Relaxation rate of a birth–death process with division

A count n = 0, 1, 2, … rises by one at rate b(n) = 12 + n (inflow + division) and falls by one at rate d(n) = 0.2n(n + 3) + 8 min(n, 3) (recombination with an excess partner + service). Bound the generator's gap Δ, with no cut-off on n.

Bounds are rounded outwards (lower ones down, upper ones up), and the constant B in Hardy's inequality is rounded up. Percentages come from the printed bounds.

For any observable f, the differences f(n+1) − f(n) decay under a tridiagonal matrix whose row n is −d(n), a(n) = b(n) + d(n+1), −b(n+1). Constants drop out, so its lowest level is Δ. A positive trial vector with successive ratios v(n) gives Chen's Barta-type bound Δ ≥ inf κ(n), κ = a(n) − d(n)/v(n−1) − b(n+1)v(n).
With v = 1, κ = 0.4n − 0.2 for n ≥ 3, and runs 7.8, 8.2, 8.6, 1, 1.4, 1.8, …. Its least value is at n = 3, so Δ ≥ 1.
With v = 4/3, κ = (3n² + 13n + 88)/60 for n ≥ 3, and runs 52/15, 86/15, 8.1, 77/30, 47/15, 3.8, …. Its least value is at n = 3, so Δ ≥ 77/30.

From π(n+1)/π(n) = b(n)/d(n+1), the equilibrium π runs 0.230, 0.314, 0.227, 0.115, 0.058, 0.029, 0.014, 0.0067, 0.0031, …, with median 1. Hardy's inequality gives Δ ≥ 1/(4B), where B is the largest product of a tail's probability and the resistance Σ1/(πb) between it and the median. From the unrounded π, the largest on each side are 1/b(0) = 1/12 for n = 0 and 0.114 × 1.14 for n ≥ 4. So Δ ≥ 1/(4 × 0.13) ≥ 1.92.

To force κ ≥ x, take p(n) = b(n+1)v(n) from the pivots p(n) = a(n) − x − b(n)d(n)/p(n−1):
n | b | d | a | p at x = 4.9, rounded down | at 5.1, up
0 | 12 | 0 | 20.8 | 15.9 | 15.7
1 | 13 | 8.8 | 31 | 18.9 | 18.7
2 | 14 | 18 | 41.6 | 23.3 | 23.1
3 | 15 | 27.6 | 44.6 | 21.9 | 21.6
4 | 16 | 29.6 | 48 | 21.4 | 21
5 | 17 | 32 | 51.8 | 21.4 | 20.8
6 | 18 | 34.8 | 56 | 21.8 | 20.8
7 | 19 | 38 | 60.6 | 22.5 | 20.8
8 | 20 | 41.6 | 65.6 | 23.7 | 20.5
9 | 21 | 45.6 | 71 | 25.6 | 19.2
10 | 22 | 50 | 76.8 | 28.9 | 14.5
11 | 23 | 54.8 | 83 | – | −9.02
As p(10) ≥ (5/4)b(11), continue with v = 5/4. Then κ(11 + j) − 4.9 ≥ 0.04j² + 1.15j + 4.26 ≥ 0, so Δ ≥ 4.9. The pivot −9.02 shows that a finite block has a level at or below 5.1, so Δ ≤ 5.1.

The same two tests, with x optimized:
pivots kept | tail v | Δ ≥ | Δ ≤ | width over the best upper bound | seconds
3 | 13/10 | 2.569 | 11.1 | 170% | 0.02
5 | 4/3 | 3.79 | 7.74 | 79% | 0.02
8 | 9/8 | 4.951 | 5.67 | 14% | 0.03
11 | 21/20 | 5.0060 | 5.12 | 2.3% | 0.03
14 | 1 | 5.01258 | 5.0214 | 0.18% | 0.03
16 | 1 | 5.01272 | 5.0140 | 0.026% | 0.03
19 | 1 | 5.01276 | 5.01281 | <0.001% | 0.03

So 5.01276 ≤ Δ ≤ 5.01281, a width of under 0.001% of the upper bound. Hardy reaches 38% of that bound, and v = 4/3 reaches 51%. The test function n has ⟨b⟩/Var n ≈ 13.7/2.38, about 1.15 times that bound (uncertified).